21 free fermions in an octomino

· · A ·
B C D E
F G · ·
H · · ·

A to H are unit squares. Spinless fermions fill the lowest 21 levels λₙ of the continuum −∇² in their union, which has hard walls. Bound each level and the total energy. Which level is sin πx sin πy?

Bounds are rounded outwards (lower ones down, upper ones up). Gaps and percentages come from the printed bounds.

With area 8, the Li–Yau bound on the sum is 2π×21²/8 ≥ 346.3. Cutting the region into rectangles, and freeing each side that isn't entirely wall, lowers every level. A rectangle's levels are π² times the sum of (half-waves/length)² along x and y:

piece | size | hard on | levels/π²
A | 1×1 | left, right, top | 1 + (1/2)² = 5/4; 1 + (3/2)² = 13/4; too high: 2² + (1/2)² = 17/4
BCFG | 2×2 | left, top | (1/4)² + (1/4)² = 1/8; (1/4)² + (3/4)² = 5/8; (3/4)² + (1/4)² = 5/8; (3/4)² + (3/4)² = 9/8; (1/4)² + (5/4)² = 13/8; (5/4)² + (1/4)² = 13/8; (3/4)² + (5/4)² = 17/8; (5/4)² + (3/4)² = 17/8; (1/4)² + (7/4)² = 25/8; (5/4)² + (5/4)² = 25/8; (7/4)² + (1/4)² = 25/8; too high: (3/4)² + (7/4)² = 29/8
D | 1×1 | bottom | 0 + (1/2)² = 1/4; 1 + (1/2)² = 5/4; 0 + (3/2)² = 9/4; 1 + (3/2)² = 13/4; too high: 2² + (1/2)² = 17/4
E | 1×1 | right, bottom, top | (1/2)² + 1 = 5/4; (3/2)² + 1 = 13/4; too high: (1/2)² + 2² = 17/4
H | 1×1 | left, right, bottom | 1 + (1/2)² = 5/4; 1 + (3/2)² = 13/4; too high: 2² + (1/2)² = 17/4

Hard partitions raise every level:

piece | size | levels/π²
A, H | 1×1 | 1 + 1 = 2; 1 + 2² = 5; 2² + 1 = 5; too high: 2² + 2² = 8
BCFG | 2×2 | (1/2)² + (1/2)² = 1/2; (1/2)² + 1 = 5/4; 1 + (1/2)² = 5/4; 1 + 1 = 2; (1/2)² + (3/2)² = 5/2; (3/2)² + (1/2)² = 5/2; 1 + (3/2)² = 13/4; (3/2)² + 1 = 13/4; (1/2)² + 2² = 17/4; 2² + (1/2)² = 17/4; (3/2)² + (3/2)² = 9/2; 1 + 2² = 5; 2² + 1 = 5; too high: (3/2)² + 2² = 25/4
DE | 2×1 | (1/2)² + 1 = 5/4; 1 + 1 = 2; (3/2)² + 1 = 13/4; (1/2)² + 2² = 17/4; 1 + 2² = 5; 2² + 1 = 5; too high: (3/2)² + 2² = 25/4

Crouzeix–Raviart levels μₙ on triangles of diameter at most h give 1/λₙ ≤ 1/μₙ + (0.1893h)² (Liu). This proves λ₂₆ ≥ 51.4, which lets the Lehmann–Goerisch method turn 25 piecewise polynomial Ritz functions into lower bounds. Level by level, there are four lower bounds and two upper ones:

n | ≥ cut | ≥ enclosing 4×4 box | ≥ Liu | ≥ Lehmann | ≤ Ritz | ≤ partitioned
1 | 1.23 | 1.23 | 4.45 | 4.4794 | 4.4796 | 4.94
2 | 2.46 | 3.08 | 7.86 | 7.9626 | 7.9627 | 12.34
3 | 6.16 | 3.08 | 10.05 | 10.1419 | 10.1420 | 12.34
4 | 6.16 | 4.93 | 11.88 | 11.9676 | 11.9677 | 12.34
5 | 11.10 | 6.16 | 13.87 | 13.9736 | 13.9737 | 19.74
6 | 12.33 | 6.16 | 14.96 | 15.0628 | 15.0629 | 19.74
7 | 12.33 | 8.01 | 17.02 | 17.1473 | 17.1474 | 19.74
8 | 12.33 | 8.01 | 19.60 | 19.7392 | 19.7393 | 19.74
9 | 12.33 | 10.48 | 22.24 | 22.4835 | 22.4836 | 24.68
10 | 16.03 | 10.48 | 23.09 | 23.3653 | 23.3655 | 24.68
11 | 16.03 | 11.10 | 25.44 | 25.7687 | 25.7689 | 32.08
12 | 20.97 | 12.33 | 28.78 | 29.1325 | 29.1328 | 32.08
13 | 20.97 | 12.33 | 28.93 | 29.3278 | 29.3281 | 32.08
14 | 22.20 | 15.42 | 31.23 | 31.6725 | 31.6730 | 41.95
15 | 30.84 | 15.42 | 34.63 | 35.1323 | 35.1334 | 41.95
16 | 30.84 | 16.03 | 37.23 | 37.9061 | 37.9077 | 41.95
17 | 30.84 | 16.03 | 37.61 | 38.4373 | 38.4389 | 44.42
18 | 32.07 | 17.88 | 39.85 | 40.7362 | 40.7386 | 49.35
19 | 32.07 | 17.88 | 42.50 | 43.3287 | 43.3332 | 49.35
20 | 32.07 | 19.73 | 42.73 | 43.5964 | 43.5999 | 49.35
21 | 32.07 | 20.97 | 43.96 | 44.7412 | 44.7511 | 49.35

Below, bracketing sums the cut and partitioned columns, and the finer Liu row and the last row sum theirs. The other rows are separate runs. Rows with a polynomial degree use Lehmann–Goerisch and Ritz, on meshes that are plain or graded towards the re-entrant corners. Liu's totals are compared with the last upper bound.

method | size | total ≥ | total ≤ | gap/upper | time
bracketing | 5 and 4 pieces | 393 | 635 | 38% | –
Liu, h = 0.35 | 352 edges | 446.4 | – | 18% | 70 ms
Liu, h = 0.088 | 6016 edges | 537.9 | – | 1.5% | 0.7 s
degree 2 | 97 functions | no bound, as Ritz value 25 is 57.32 | 588.9 | – | 6 ms
degree 3 | 241 functions | 506 | 551 | 8.2% | 30 ms
degree 3, graded | 649 functions | 523 | 549 | 4.7% | 50 ms
degree 5, graded | 3041 functions | 546.102 | 546.130 | 0.0051% | 0.3 s

The function sin πx sin πy vanishes on every grid line, so 2π² = 19.739… is an exact level. Only the enclosure of λ₈ contains it, so it is that level, and simple. It has 8 nodal domains, which is all that Courant's theorem allows.